A two-dimensional donor with Rashba coupling

In effective atomic units, H = ½p² + 1.5(σ_xp_y − σ_yp_x) − 1/r, with Pauli matrices σ. Enclose E, the lowest level with J_z = L_z + σ_z/2 = 5/2, in the 2D continuum.

Bounds are rounded outwards (lower ones down, upper ones up), and each ε up to which W ≥ 0 is proved is rounded down. Gaps and percentages come from the printed numbers.

Without the attraction, H₀ has the lowest band ½p² − √((1.5p_y)² + (1.5p_x)²). Its minimum is at |p| = 1.5, where the energy is E₀ = −1.5²/2 = −1.125.

Absorbing the coupling into a matrix gauge field costs at most (2.25 + 2.25)/2, so the diamagnetic inequality gives E ≥ −2 − 2.25 = −4.25. Giving 0.105p² to the attraction puts its lowest level in this sector, n = 5/2, at −0.08/0.21. Then the band of H₀ − 0.105p² starts at −1.5²/1.58 = −225/158. Together, E ≥ −1.8051. From above, the trial function r² e^(−λr) with n, m, spin = 5/2, 2, ↑ has ⟨H⟩ = 0.5λ² − 0.4λ, and λ = 0.4 gives E ≤ −0.08.

To prove E ≥ ε, show that H − ε has no negative eigenvalue. For a share t of the kinetic energy, write H − ε = [t(p² + λ²)/2 − 1/r] + W. The bracket is diagonal in the Sturmians, which are Coulomb functions with the common exponent λ and ⟨1/r⟩ = 1. Its entries are tλn − 1, with n = radial nodes + |m| + ½, so only the first few are negative. If W ≥ 0, then W ≥ WP(PWP)⁻¹PW for any projector P (Aronszajn), and with P on a few Sturmians that leaves a finite matrix. For one function φ, with w = ⟨s, Wφ⟩ on each Sturmian s, the determinant changes sign, so that one negative eigenvalue is lifted, if ⟨φ, Wφ⟩ + Σw²/(tλn − 1) < 0. Sturmians left out of a table have w = 0.

Take t = 0.19, λ = 1.8 and ε = −1.7. Then the band of H₀ − 0.095p² starts at −1.5²/1.62 = −25/18. That is at least ε + tλ²/2 = −1.3922, so W ≥ 0. For the single Sturmian φ with n, m, spin = 5/2, 2, ↑,
  Wφ = [3.645/r + 0.08 + 1.5(σ_xp_y − σ_yp_x)]φ.
The table has each operator's element between s and φ at λ = 1. By scaling, w is their sum with the weights 0.08/1.8 ≈ 0.044444 and 1.5, plus 3.645 for s = φ.
s (n, m, spin) | overlap | σ_xp_y − σ_yp_x | w | tλn − 1 | w²/(tλn − 1)
5/2, 2, ↑ | 5/2 | 0 | 3.756 | −0.145 | −97.29
7/2, 2, ↑ | −√5/2 | 0 | −0.04969 | 0.197 | 0.013
7/2, 3, ↓ | 0 | √30/2 | 4.108 | 0.197 | 85.66
The last column and ⟨φ, Wφ⟩ = 3.756 add up to −7.9 < 0. That lifts the bracket's only negative entry, so E ≥ −1.7.

Now P takes all Sturmians with n ≤ N. The upper bound is Rayleigh–Ritz's in the same shells, with its own λ, and both are checked in interval arithmetic.
N | functions | λ | t | lower | upper | gap/binding | seconds, given λ
5/2 | 1 | 1.8 | 0.19 | −1.70 | 0.0 | 3.6 | 0.008
7/2 | 3 | 1.8 | 0.175 | −1.650 | −1.500 | 0.32 | 0.009
9/2 | 5 | 1.8 | 0.166 | −1.621 | −1.551 | 0.15 | 0.009
13/2 | 9 | 1.8 | 0.16 | −1.6001 | −1.5895 | 0.023 | 0.007
17/2 | 13 | 1.8 | 0.159 | −1.59647 | −1.59501 | 0.0031 | 0.009
23/2 | 19 | 1.8 | 0.159 | −1.595916 | −1.595854 | 1.3e-4 | 0.009
31/2 | 27 | 1.8 | 0.159 | −1.59589096 | −1.59589012 | 1.8e-6 | 0.01
43/2 | 39 | 1.8 | 0.15 | −1.5958906271 | −1.5958906257 | 3.0e-9 | 0.009
The binding energy obeys 0.4708906257 ≤ E₀ − E ≤ 0.4708906271, and relative gaps use its lower end. The earlier lower bounds fall short of the best upper one by 564% (diamagnetic inequality), 44% (shared kinetic energy) and 22% (one-function projection).

Perturbation theory from −2/25 adds −6.75 (|m| = 3) at second order. Its total, −6.83, is below the best lower bound by 1110% of the binding energy.

At N = 23/2 and λ = 1.8, a small t leaves more Sturmians with tλn < 1, and a large t makes W ≥ 0 fail sooner:
t | 1/(tλ) | W ≥ 0 is proved up to ε = | lower
0.02 | 27.8 | −1.1804 | none found
0.04 | 13.9 | −1.2367 | none found
0.09 | 6.17 | −1.3821 | −1.59610
0.159 | 3.49 | −1.5953 | −1.595916
0.31 | 1.79 | −2.1327 | −2.133

The best Ritz function's moments (uncertified), with the first trial's in brackets, are ⟨1/r⟩ ≈ 0.576 (0.160), ⟨r⟩ ≈ 1.97 (7.50), ⟨σ_xp_y − σ_yp_x⟩ ≈ −1.74 (0) and ⟨σ_z⟩ ≈ 0.0325 (1.00). The weights of abs(m) = 2 and 3 are 0.5163 and 0.4837.

Varying a factor on the coupling:
factor | E₀ | binding at least | at most
0.3 | −0.10125 | 0.19643 | 0.19644
0.7 | −0.55125 | 0.35810 | 0.35812
1 | −1.125 | 0.47089 | 0.47090
1.4 | −2.205 | 0.61255 | 0.61256

The sector's lowest level of H + g(σ_xp_y − σ_yp_x) is concave in g, and its slope is the mean ⟨σ_xp_y − σ_yp_x⟩. So the chords between lower bounds at ±g and E ≤ −1.5958906257 enclose that mean.
g | lower at g | lower at −g | mean ≥ | ≤
0.4 | −2.3713141563 | −0.9759598002 | −1.94 | −1.54
0.04 | −1.6664227284 | −1.5269136661 | −1.764 | −1.724
0.005 | −1.6046220768 | −1.5871834765 | −1.7463 | −1.7414